Three-spin clusters in a Heisenberg magnet on a graph of eight sites and eleven bonds

Site i has spin sᵢ and spin vector Sᵢ (ħ = 1). Enclose the lowest eigenvalue E₀ of
  (a) H = 4S₁·S₂ + 2S₂·S₃ + 2S₂·S₄ + 3S₂·S₅ + 3S₃·S₅ + 3S₃·S₆ + 3S₄·S₆ + 3S₄·S₇ + 2S₅·S₇ + 2S₆·S₇ + 4S₇·S₈, with all spins 1/2
  (b) H = 4S₁·S₂ + 4S₂·S₃ + 4S₂·S₄ + 3S₂·S₅ + 4S₃·S₅ + 4S₃·S₆ + 4S₄·S₆ + 3S₄·S₇ + 4S₅·S₇ + 4S₆·S₇ + 4S₇·S₈, with all spins 1/2

Bounds are rounded outwards (lower ones down, upper ones up). Percentages come from the rounded numbers as printed.

(a) Giving each term its own lowest eigenvalue, E₀ ≥ −93/4. On the doublets of three spins ½, the swaps 2Sᵢ·Sⱼ + ½ act as reflections in mirrors 60° apart. So a cluster with couplings u, v, w has the levels −(u + v + w)/4 ± R/2, with R² = u² + v² + w² − uv − uw − vw, and a quartet at (u + v + w)/4. Split H into these parts:
  (8/3)S₁·S₂ + 2S₂·S₄ has R² = 64/9 + 4 − 16/3 = 52/9, minimum −7/6 − √13/3
  (4/3)S₁·S₂ + S₂·S₅ has R² = 16/9 + 1 − 4/3 = 13/9, minimum −7/12 − √13/6
  2S₂·S₃ + 2S₂·S₅ + 2S₃·S₅ has R² = 4 + 4 + 4 − 4 − 4 − 4 = 0, minimum −3/2
  (3/2)S₃·S₆ + S₄·S₆ has R² = 9/4 + 1 − 3/2 = 7/4, minimum −5/8 − √7/4
  S₃·S₅ + (3/2)S₃·S₆ has R² = 1 + 9/4 − 3/2 = 7/4, minimum −5/8 − √7/4
  2S₄·S₆ + 2S₄·S₇ + 2S₆·S₇ has R² = 0, minimum −3/2
  S₄·S₇ + (4/3)S₇·S₈ has R² = 1 + 16/9 − 4/3 = 13/9, minimum −7/12 − √13/6
  2S₅·S₇ + (8/3)S₇·S₈ has R² = 4 + 64/9 − 16/3 = 52/9, minimum −7/6 − √13/3
The shared terms add up: 8/3 + 4/3 = 4 for S₁·S₂; 1 + 2 = 3 for S₂·S₅, S₄·S₆; 2 + 1 = 3 for S₃·S₅, S₄·S₇; 3/2 + 3/2 = 3 for S₃·S₆; 4/3 + 8/3 = 4 for S₇·S₈. So E₀ ≥ −31/4 − √7/2 − √13 ≥ −12.6785.

For an upper bound, take 3a + b, where a = (1,2)(3,5)(4,6)(7,8), b = (1,2)(3,6)(4,5)(7,8) are products of singlets (↑↓ − ↓↑)/√2. Between two of them, Sᵢ·Sⱼ is −3/4 or 3/4 times the overlap if their bonds link i to j in an odd or even number of steps, and otherwise 0. So
  ⟨a|H|a⟩ = (3/4)(−4 − 3 − 3 − 4) = −21/2
  ⟨a|b⟩ = 1/2, ⟨a|H|b⟩ = (3/8)(−4 − 3 − 3 − 3 − 4) = −51/8
  ⟨b|H|b⟩ = (3/4)(−4 − 3 − 4) = −33/4
and ⟨H⟩ = [9·(−21/2) + 6·(−51/8) − 33/4]/[9 + 6·(1/2) + 1] = −141/13 ≤ −10.8461.

Hence −12.6785 ≤ E₀ ≤ −10.8461, a gap of 17% of the trial energy's depth below the spectrum's mean (at 0). Numerically (uncertified) E₀ ≈ −11.0667, so the lower bound has 88% of the slack.

(b) Term by term, E₀ ≥ −63/2. Split H into these parts:
  4S₁·S₂ + 4S₂·S₄ has R² = 16 + 16 − 16 = 16, minimum −4
  3S₂·S₃ + 3S₂·S₅ + 3S₃·S₅ has R² = 9 + 9 + 9 − 9 − 9 − 9 = 0, minimum −9/4
  S₂·S₃ + S₃·S₆ has R² = 1 + 1 − 1 = 1, minimum −1
  S₃·S₆ + S₄·S₆ has R² = 1, minimum −1
  S₃·S₅ + S₃·S₆ has R² = 1, minimum −1
  S₃·S₆ + S₆·S₇ has R² = 1, minimum −1
  3S₄·S₆ + 3S₄·S₇ + 3S₆·S₇ has R² = 0, minimum −9/4
  4S₅·S₇ + 4S₇·S₈ has R² = 16, minimum −4
Here 3 + 1 = 4 for S₂·S₃, S₃·S₅; 1 + 1 + 1 + 1 = 4 for S₃·S₆; 1 + 3 = 4 for S₄·S₆, S₆·S₇. So E₀ ≥ −33/2 = −16.5.

For an upper bound, take 5a − 3b − 2c − 2d, where a = (1,2)(3,5)(4,6)(7,8), b = (1,2)(3,6)(4,8)(5,7), c = (1,2)(3,8)(4,5)(6,7), d = (1,6)(2,4)(3,5)(7,8). So
  ⟨a|H|a⟩ = (3/4)(−4 − 4 − 4 − 4) = −12
  ⟨a|b⟩ = −1/4, ⟨a|H|b⟩ = (−3/16)(−4 − 4 − 4 − 4 + 3 − 4 − 4 − 4) = 75/16
  ⟨a|c⟩ = −1/4, ⟨a|H|c⟩ = (−3/16)(−4 − 4 − 4 − 4 + 3 − 4 − 4 − 4) = 75/16
  ⟨a|d⟩ = −1/2, ⟨a|H|d⟩ = (−3/8)(−4 − 4 − 4 − 4 − 4) = 15/2
  ⟨b|H|b⟩ = (3/4)(−4 − 4 − 4) = −9
  ⟨b|c⟩ = 1/4, ⟨b|H|c⟩ = (3/16)(−4 − 4 − 4 − 4 + 3 − 4 − 4 − 4) = −75/16
  ⟨b|d⟩ = 1/8, ⟨b|H|d⟩ = (3/32)(−4 − 4 − 4 + 3 − 4 − 4 − 4 + 3 − 4 − 4 − 4) = −45/16
  ⟨c|H|c⟩ = (3/4)(−4 − 4) = −6
  ⟨c|d⟩ = 1/8, ⟨c|H|d⟩ = (3/32)(−4 − 4 − 4 + 3 − 4 − 4 − 4 + 3 − 4 − 4 − 4) = −45/16
  ⟨d|H|d⟩ = (3/4)(−4 − 4 − 4) = −9
and ⟨H⟩ = [25·(−12) − 30·(75/16) − 20·(75/16) − 20·(15/2) + 9·(−9) + 12·(−75/16) + 12·(−45/16) + 4·(−6) + 8·(−45/16) + 4·(−9)]/[25 − 30·(−1/4) − 20·(−1/4) − 20·(−1/2) + 9 + 12·(1/4) + 12·(1/8) + 4 + 8·(1/8) + 4] = −7503/560 ≤ −13.3982.

Hence −16.5 ≤ E₀ ≤ −13.3982, a gap of 23% of the trial energy's depth below the spectrum's mean (at 0). Numerically E₀ ≈ −13.9953, so the lower bound has 81% of the slack.